The least kinetic energy at given moments

(a) A state of a linear rotor has ⟨c⟩ = 16/33, ⟨c²⟩ = 113/231, ⟨c³⟩ = 24/77, ⟨c⁴⟩ = 233/693, ⟨c⁵⟩ = 160/693 and ⟨c⁶⟩ = 655/2541, where c = cos θ and θ is the angle from a pole. Bound the least possible value T of ‖∇ψ‖² for such a state, with ‖ψ‖ = 1.
(b) As in (a), with ⟨c⟩ = 2/3, ⟨c²⟩ = 11/21, ⟨c³⟩ = 3/7, ⟨c⁴⟩ = 23/63, ⟨c⁵⟩ = 20/63 and ⟨c⁶⟩ = 65/231.
(c) As in (a), with ⟨c⟩ = 48/73, ⟨c²⟩ = 281/511, ⟨c³⟩ = 216/511, ⟨c⁴⟩ = 593/1533, ⟨c⁵⟩ = 160/511 and ⟨c⁶⟩ = 5045/16863.

Bounds are rounded outwards (lower ones down, upper ones up). Gaps and percentages come from the rounded numbers as printed.

(a) Every real W(θ) gives T ≥ ⟨div W − W²⟩, where div W = W′ + W cot θ. For W = ΣaᵢWᵢ that is a·b − a·Ma, with bᵢ = ⟨div Wᵢ⟩ and Mᵢⱼ = ⟨WᵢWⱼ⟩, and it is largest at Ma = b/2.

Take W₁ = sin θ:
  b₁ = ⟨2c⟩ = 32/33
  M₁₁ = ⟨−c² + 1⟩ = −113/231 + 1 = 118/231
The best field is W = (56/59) sin θ, so T ≥ ((56/59)·(32/33))/2 = 896/1947 > 0.46019.

Add W₂ = c sin θ:
  b₂ = ⟨3c² − 1⟩ = 113/77 − 1 = 36/77
  M₁₂ = ⟨−c³ + c⟩ = −24/77 + 16/33 = 40/231
  M₂₂ = ⟨−c⁴ + c²⟩ = −233/693 + 113/231 = 106/693
The best field is W = (1419c/1927 + 1348/1927) sin θ, so T ≥ ((1348/1927)·(32/33) + (1419/1927)·(36/77))/2 > 0.51130.

Add W₃ = c² sin θ:
  b₃ = ⟨4c³ − 2c⟩ = 96/77 − 32/33 = 64/231
  M₁₃ = ⟨−c⁴ + c²⟩ = −233/693 + 113/231 = 106/693
  M₂₃ = ⟨−c⁵ + c³⟩ = −160/693 + 24/77 = 8/99
  M₃₃ = ⟨−c⁶ + c⁴⟩ = −655/2541 + 233/693 = 598/7623
The best field is W = (−77055c²/65413 + 71841c/65413 + 60807/65413) sin θ, so T ≥ ((60807/65413)·(32/33) + (71841/65413)·(36/77) − (77055/65413)·(64/231))/2 > 0.54426.

The given moments are those of ψ = 1 + c + c², as follows from ⟨cⁿ⁺²⟩/⟨cⁿ⟩ = (n + 1)/(n + 3) and odd moments vanishing on the bare measure. In those averages
  norm = ⟨c⁴ + 2c³ + 3c² + 2c + 1⟩ = 1/5 + 1 + 1 = 11/5
  kinetic = ⟨−4c⁴ − 4c³ + 3c² + 4c + 1⟩ = −4/5 + 1 + 1 = 6/5
so T ≤ (6/5)/(11/5) = 6/11 < 0.54546.

So 0.54426 ≤ T ≤ 0.54546, a gap of 0.22% of the upper bound. The successive lower bounds 0.46019, 0.51130 and 0.54426 reach 84%, 93.7% and 99.78% of it.

(b) Take W₁ = sin θ:
  b₁ = ⟨2c⟩ = 4/3
  M₁₁ = ⟨−c² + 1⟩ = −11/21 + 1 = 10/21
The best field is W = (7/5) sin θ, so T ≥ ((7/5)·(4/3))/2 = 14/15 > 0.93333.

Add W₂ = c sin θ:
  b₂ = ⟨3c² − 1⟩ = 11/7 − 1 = 4/7
  M₁₂ = ⟨−c³ + c⟩ = −3/7 + 2/3 = 5/21
  M₂₂ = ⟨−c⁴ + c²⟩ = −23/63 + 11/21 = 10/63
The best field is W = (2 − 6c/5) sin θ, so T ≥ (2·(4/3) − (6/5)·(4/7))/2 = 104/105 > 0.99047.

Add W₃ = c² sin θ:
  b₃ = ⟨4c³ − 2c⟩ = 12/7 − 4/3 = 8/21
  M₁₃ = ⟨−c⁴ + c²⟩ = −23/63 + 11/21 = 10/63
  M₂₃ = ⟨−c⁵ + c³⟩ = −20/63 + 3/7 = 1/9
  M₃₃ = ⟨−c⁶ + c⁴⟩ = −65/231 + 23/63 = 58/693
The best field is W = (33c²/28 − 15c/7 + 291/140) sin θ, so T ≥ ((291/140)·(4/3) − (15/7)·(4/7) + (33/28)·(8/21))/2 = 489/490 > 0.99795.

The given moments are those of ψ = 1 + 2c + c², as follows from ⟨cⁿ⁺²⟩/⟨cⁿ⟩ = (n + 1)/(n + 3) and odd moments vanishing on the bare measure. In those averages
  norm = ⟨c⁴ + 4c³ + 6c² + 4c + 1⟩ = 1/5 + 2 + 1 = 16/5
  kinetic = ⟨−4c⁴ − 8c³ + 8c + 4⟩ = −4/5 + 4 = 16/5
so T ≤ (16/5)/(16/5) = 1.

So 0.99795 ≤ T ≤ 1.00000, a gap of 0.21% of the upper bound. The successive lower bounds 0.93333, 0.99047 and 0.99795 reach 93.3%, 99.05% and 99.79% of it.

(c) Take W₁ = sin θ:
  b₁ = ⟨2c⟩ = 96/73
  M₁₁ = ⟨−c² + 1⟩ = −281/511 + 1 = 230/511
The best field is W = (168/115) sin θ, so T ≥ ((168/115)·(96/73))/2 = 8064/8395 > 0.960.

Add W₂ = c sin θ:
  b₂ = ⟨3c² − 1⟩ = 843/511 − 1 = 332/511
  M₁₂ = ⟨−c³ + c⟩ = −216/511 + 48/73 = 120/511
  M₂₂ = ⟨−c⁴ + c²⟩ = −593/1533 + 281/511 = 250/1533
The best field is W = (1212/715 − 321c/715) sin θ, so T ≥ ((1212/715)·(96/73) − (321/715)·(332/511))/2 > 0.968.

Add W₃ = c² sin θ:
  b₃ = ⟨4c³ − 2c⟩ = 864/511 − 96/73 = 192/511
  M₁₃ = ⟨−c⁴ + c²⟩ = −593/1533 + 281/511 = 250/1533
  M₂₃ = ⟨−c⁵ + c³⟩ = −160/511 + 216/511 = 8/73
  M₃₃ = ⟨−c⁶ + c⁴⟩ = −5045/16863 + 593/1533 = 1478/16863
The best field is W = (−8091c²/2827 + 39813c/31097 + 284517/155485) sin θ, so T ≥ ((284517/155485)·(96/73) + (39813/31097)·(332/511) − (8091/2827)·(192/511))/2 > 1.081.

The given moments are those of ψ = 1 + 3c + c², as follows from ⟨cⁿ⁺²⟩/⟨cⁿ⟩ = (n + 1)/(n + 3) and odd moments vanishing on the bare measure. In those averages
  norm = ⟨c⁴ + 6c³ + 11c² + 6c + 1⟩ = 1/5 + 11/3 + 1 = 73/15
  kinetic = ⟨−4c⁴ − 12c³ − 5c² + 12c + 9⟩ = −4/5 − 5/3 + 9 = 98/15
so T ≤ (98/15)/(73/15) = 98/73 < 1.343.

So 1.081 ≤ T ≤ 1.343, a gap of 20% of the upper bound. The successive lower bounds 0.960, 0.968 and 1.081 reach 71%, 72% and 80% of it.